Weighted clusters for the transverse-field Ising ferromagnet on a bond-depleted triangular lattice, J = (−1, −0.8, −1, −0.8), h = 3.5

Spins 1/2 with Pauli matrices X, Y, Z sit on an infinite triangular lattice with 1/3 of its bonds removed. Its 2D cell has eight sites (A1 to A4, B1, B2, C1, C2), and A2(−1,0) is A2 shifted by (−1,0) cells. Each cell's 16 bonds form four symmetry classes:
class 1, J₁ = −1: A1–A2, A1–A2(−1,0), A3–A4, A3–A4(−1,0) (making chains)
class 2, J₂ = −0.8: A1–B2, A2–B1, A3–B2(0,−1), A4–B1 (making three-site paths)
class 3, J₃ = −1: A1–C1, A2–C2(0,1), A3–C1, A4–C2 (making three-site paths)
class 4, J₄ = −0.8: A1–B1(−1,0), A2–B2, A3–B1, A4–B2(1,−1) (making three-site paths)
H = Σ J ZᵢZⱼ − h Σ Xᵢ counts each bond once, with h = 3.5. Bound the ground-state energy per site, e.

Bounds are rounded outwards (lower ones down, upper ones up). Gaps and percentages come from the printed numbers.

Let z₁, z₂, z₃, z₄ be the means of ⟨ZZ⟩ over each class and x(A), x(B), x(C) those of ⟨X⟩ over each letter's sites. Then e = −0.5 z₁ − 0.4 z₂ − 0.5 z₃ − 0.4 z₄ − 1.75 x(A) − 0.875 x(B) − 0.875 x(C). A site's X term anticommutes with its half of its bonds, of norm 2.3 at an A site, 1.6 at a B site and 1 at a C site. Their squares add, so e ≥ −(1/2)√(3.5² + 2.3²) − (1/4)√(3.5² + 1.6²) − (1/4)√(3.5² + 1²) ≥ −3.9662.

Any state bounds e from above. These repeat a unit along the given cell vectors, perhaps with commuting or disjoint gates on top, so that interval arithmetic can evaluate them on the infinite lattice.
optimized unit | repeated by | e ≤
eight unentangled spins | (1,0) (0,1) | −3.5136
eight spins with 16 commuting gates exp(−iθSᶻSᶻ), one a bond, in local axes | (1,0) (0,1) | −3.6217
one 16-site cluster | (1,1) (1,−1) | −3.5932
one 16-site cluster joined by three 4-site gates | (2,0) (0,1) | −3.6281

For Anderson's cluster bound, spread one cell's total couplings, −4 for z₁, −3.2 for z₂, −4 for z₃, −3.2 for z₄, −14 for x(A), −7 for x(B) and −7 for x(C), over the matching terms in a cluster, to make an operator W. Averaged over its symmetry copies, ⟨W⟩ = 8e in the ground state, so e ≥ λ/8 for its lowest eigenvalue λ. The weights can be tuned, and other terms added with weights that cancel over equivalent places, since neither changes that average. These are five of 36 clusters tried with tuned weights, each the best trade-off of bound and simplicity in its size range, except III, picked as a weaker contrast:
I, A1 with its five neighbours: A1, B1(−1,0), A2(−1,0), A2, B2, C1
II, A1 with its five neighbours and two further sites: A1, B1(−1,0), A2(−1,0), A2, B2, C1, A4(−1,0), A3
III, a triangle with five of its eight neighbours: A1, A2, B2, B1(−1,0), A2(−1,0), C1, C2(0,1), B1
IV, C1 with its two neighbours and eight further sites: C1, A1, A3, A2, A4(−1,0), B1, B1(−1,0), A4, A2(−1,0), B2, B2(0,−1)
V, C1 with its two neighbours and ten further sites: C1, A1, A3, A2, A4(−1,0), B1, B1(−1,0), A4, A2(−1,0), B2, B2(0,−1), A1(1,0), A3(−1,0)

The table has certified lower bounds on e, with the number of free weights in brackets. The gap is from a row's best bound to the best trial state's energy, relative to that energy's magnitude, 3.6281.
cluster | sites | bonds by class | equal weights | tuned weights | added pair terms | added three-site terms | gap | seconds
I | 6 | 2+2+1+2 | −3.7529 | −3.6924 (6) | −3.6923 (12) | −3.6923 (19) | 1.8% | 0.1
II | 8 | 3+3+2+2 | −3.7282 | −3.6672 (11) | −3.6615 (32) | −3.6615 (80) | 0.92% | 2
III | 8 | 2+3+2+2 | −3.7267 | −3.6838 (10) | −3.6772 (38) | −3.6772 (110) | 1.4% | 3
IV | 11 | 4+6+2+4 | −3.7017 | −3.6620 (7) | −3.6547 (21) | not run | 0.73% | 1
V | 13 | 6+6+2+6 | −3.6961 | −3.6515 (10) | −3.6425 (37) | not run | 0.40% | 21
On V, tuned weights close 66% of the gap from −3.6961 and added pair terms 13%.

Number the sites of II from 1 to 8. Each row's terms share its weight evenly.
for | terms | equal weight | mean in a ground state of that W | tuned weight
z₁ | 1–3 | −4/3 | 0.333 | −1.97
z₁ | 1–4 | −4/3 | 0.335 | −2.08
z₁ | 7–8 | −4/3 | 0.256 | 0.05
z₂ | 1–5 | −16/15 | 0.281 | −1.72
z₂ | 2–3 | −16/15 | 0.275 | −0.62
z₂ | 2–7 | −16/15 | 0.208 | −0.86
z₃ | 1–6 | −2 | 0.237 | −2.9
z₃ | 6–8 | −2 | 0.227 | −1.1
z₄ | 1–2 | −1.6 | 0.345 | −3.16
z₄ | 4–5 | −1.6 | 0.316 | −0.04
x(A) | 1 | −2.8 | 0.822 | −11.85
x(A) | 3 | −2.8 | 0.924 | −1.24
x(A) | 4 | −2.8 | 0.909 | −0.91
x(A) | 7 | −2.8 | 0.947 | 0
x(A) | 8 | −2.8 | 0.940 | 0
x(B) | 2 | −3.5 | 0.906 | −5.79
x(B) | 5 | −3.5 | 0.928 | −1.21
x(C) | 6 | −7 | 0.951 | −7
Equal weights let x(A) be 0.822 on site 1 but 0.947 on the equivalent site 7. Tuning gives these two terms the weights −12 and 0, and both means become 0.910 in a mixture of the tuned W's lowest states. With these rounded weights, interval Cholesky factorization proves W ≥ −29.3408, so e ≥ −3.6676. The table's −3.6672 comes from a separate certificate, with the weights tuned to seven decimals.

That optimum still tells apart operators that the lattice makes equivalent. Added terms equalize the set below, the best of up to four tried, using one of the 21 further free weights.
added terms | mean beforehand | weight
Z₂Z₈ | 0.112 | −0.26
Z₃Z₅ | 0.216 | 0.26
The 18 earlier weights are now −2.05, −2.05, 0.1, −1.77, −0.56, −0.87, −2.96, −1.04, −3.19, −0.01, −12.01, −1.03, −0.96, 0, 0, −6.18, −0.82, −7. With this rounding, W ≥ −29.3230, so e ≥ −3.6654, a gain of 0.0022. The table's −3.6615 comes from a separate certificate, with all 32 free weights tuned to seven decimals.

The best lower bound is the table's entry for V with added pair terms, whose certificate isn't printed. So −3.6425 ≤ e ≤ −3.6281, which is 0.1145 to 0.1289 below the unentangled state's −3.5136. Quantum Monte Carlo on 896 sites at temperature 1/10 gives an uncertified −3.6316 ± 0.0009.
uncertified mean | optimum of cluster V | best trial state | difference × coefficient in e
z₁ | 0.2172 | 0.1661 | 0.0256
z₂ | 0.1863 | 0.1406 | 0.0183
z₃ | 0.1781 | 0.1472 | 0.0155
z₄ | 0.1852 | 0.1414 | 0.0175
x(A) | 0.9254 | 0.9476 | −0.0389
x(B) | 0.9485 | 0.9652 | −0.0146
x(C) | 0.9678 | 0.9780 | −0.0089
The last column adds up to 0.0145, which differs from cluster V's gap of 0.0144 owing to rounding.

Retuning cluster IV, without added terms, at other values of h gives these bounds, beside some of its uncertified means:
h | e ≥ | x(A) | x(B) | x(C)
0.5 | −1.8389 | 0.11 | 0.16 | 0.24
1.5 | −2.1460 | 0.37 | 0.46 | 0.64
2.5 | −2.7765 | 0.75 | 0.82 | 0.89
4.5 | −4.6164 | 0.96 | 0.97 | 0.98
5.5 | −5.5913 | 0.97 | 0.98 | 0.99
7.5 | −7.5641 | 0.99 | 0.99 | 1.00
Used as a trial state at another h, the original ground state has energy e + (−0.5 x(A) − 0.25 x(B) − 0.25 x(C))(h − 3.5), which can't be below that row's bound. Since e ≤ −3.6281, h = 5.5 gives 0.5 x(A) + 0.25 x(B) + 0.25 x(C) ≤ (−5.5913 + 3.6281)/(−2) ≤ 0.982 and h = 2.5 gives 0.5 x(A) + 0.25 x(B) + 0.25 x(C) ≥ (−2.7765 + 3.6281)/1 ≥ 0.851.